Bazley's bounds for a two-electron quantum dot

Two electrons in ℝ² have H = ½(p₁² + p₂² + r₁² + r₂²) + V in oscillator units, with V = 1/r at distance r. In effective atomic units that is ω = 1. E is the lowest level with relative angular momentum 4 (a singlet) and an unexcited centre of mass.

Bounds are rounded outwards (lower ones down, upper ones up). Gaps and other percentages come from the printed numbers.

Write the state as f(r) times the free r⁴ exp(−r²/4). On f, H = 6 + K + V, and means ⟨…⟩ have the weight r⁹ exp(−r²/2). Here Krᵏ = k rᵏ − k(k + 8) rᵏ⁻², so Kr² = −20 + 2r² and Kr⁴ = −48r² + 4r⁴. ⟨Krᵏ⟩ = 0 and ⟨r⟩ = μ = (315/128)√(π/2) ≈ 3.084328 give ⟨r⁻¹⟩ = (1/9)μ, ⟨r²⟩ = 10, ⟨r³⟩ = 11μ, ⟨r⁴⟩ = 120, ⟨r⁵⟩ = 143μ, ⟨r⁶⟩ = 1680, ⟨r⁷⟩ = 2145μ, ⟨r⁸⟩ = 26880 and ⟨r⁹⟩ = 36465μ.

K has eigenfunctions f₀ = 1, f₁ = 1 − (1/10)r² and f₂ = 1 − (1/5)r² + (1/120)r⁴, at 0, 2 and 4, and ⟨f₁²⟩ = ⟨1 − (1/5)r² + (1/100)r⁴⟩ = 1 − 2 + 6/5 = 1/5 and ⟨f₂²⟩ = ⟨1 − (2/5)r² + (17/300)r⁴ − (1/300)r⁶ + (1/14400)r⁸⟩ = 1 − 4 + 34/5 − 28/5 + 28/15 = 1/15. If P projects on the first n, Schwarz's inequality gives Bazley's V ≥ P(PV⁻¹P)⁻¹P. K plus this smaller operator is an n × n matrix with all other levels untouched, so its levels are lower bounds. V⁻¹ = r needs
⟨f₀|r|f₀⟩ = ⟨r⟩ = μ
⟨f₀|r|f₁⟩ = ⟨r − (1/10)r³⟩ = μ − (11/10)μ = −(1/10)μ
⟨f₁|r|f₁⟩ = ⟨r − (1/5)r³ + (1/100)r⁵⟩ = μ − (11/5)μ + (143/100)μ = (23/100)μ
⟨f₀|r|f₂⟩ = ⟨r − (1/5)r³ + (1/120)r⁵⟩ = μ − (11/5)μ + (143/120)μ = −(1/120)μ
⟨f₁|r|f₂⟩ = ⟨r − (3/10)r³ + (17/600)r⁵ − (1/1200)r⁷⟩ = μ − (33/10)μ + (2431/600)μ − (143/80)μ = −(43/1200)μ
⟨f₂|r|f₂⟩ = ⟨r − (2/5)r³ + (17/300)r⁵ − (1/300)r⁷ + (1/14400)r⁹⟩ = μ − (22/5)μ + (2431/300)μ − (143/20)μ + (2431/960)μ = (137/1600)μ.
Normalized, V⁻¹ ≈ [[3.084, −0.6897, −0.09955], [−0.6897, 3.547, −0.9571], [−0.09955, −0.9571, 3.961]], which is inverted before rounding.
n = 1 gives the level 1/(μ) ≈ 0.324 < 2, so E − 6 ≥ 0.324.
For n = 2, inverting and adding K gives [[0.339, 0.066], [0.066, 2.295]], with lowest eigenvalue 1.317 − √(0.978² + 0.066²) ≈ 0.337 < 4, so E − 6 ≥ 0.336.
For n = 3, inverting and adding K gives [[0.3415, 0.0735, 0.0263], [0.0735, 2.3174, 0.0785], [0.0263, 0.0785, 4.2721]], with lowest eigenvalue 0.339 < 6, so E − 6 ≥ 0.338.

From above, ⟨1/r − (1/10)r⟩ = (1/9)μ − (1/10)μ = (1/90)μ and ⟨1/r − (1/5)r + (1/100)r³⟩ = (1/9)μ − (1/5)μ + (11/100)μ = (19/900)μ give the Ritz matrix [[0.343, 0.077], [0.077, 2.326]], with lowest eigenvalue 1.3345 − √(0.9915² + 0.077²) ≈ 0.340. Here are the bounds on E − 6, with gaps relative to V's shift of this level, about 0.339.
n | lower | upper | gap
1 | 0.324 | 0.343 | 5.6%
2 | 0.3367 | 0.3398 | 0.91%
4 | 0.33913 | 0.33949 | 0.11%
8 | 0.339440 | 0.339470 | 0.0088%
16 | 0.3394672 | 0.3394691 | 0.00056%
32 | 0.33946894 | 0.33946905 | 3.2×10⁻⁵%
The last step divides the gap by 0.00056/(3.2×10⁻⁵) ≈ 18 ≈ 2^4.2, and 97% of the rest is the lower bound's, measured from the middle of the final enclosure. Even functions miss the cusp f′(0)/f(0) = 1/9. Inner projections and Rayleigh–Ritz on 6 powers of r, odd ones included (20 ms), give 0.33946904635 ≤ E − 6 ≤ 0.33946904675. Altogether 6.33946904635 ≤ E ≤ 6.33946904675.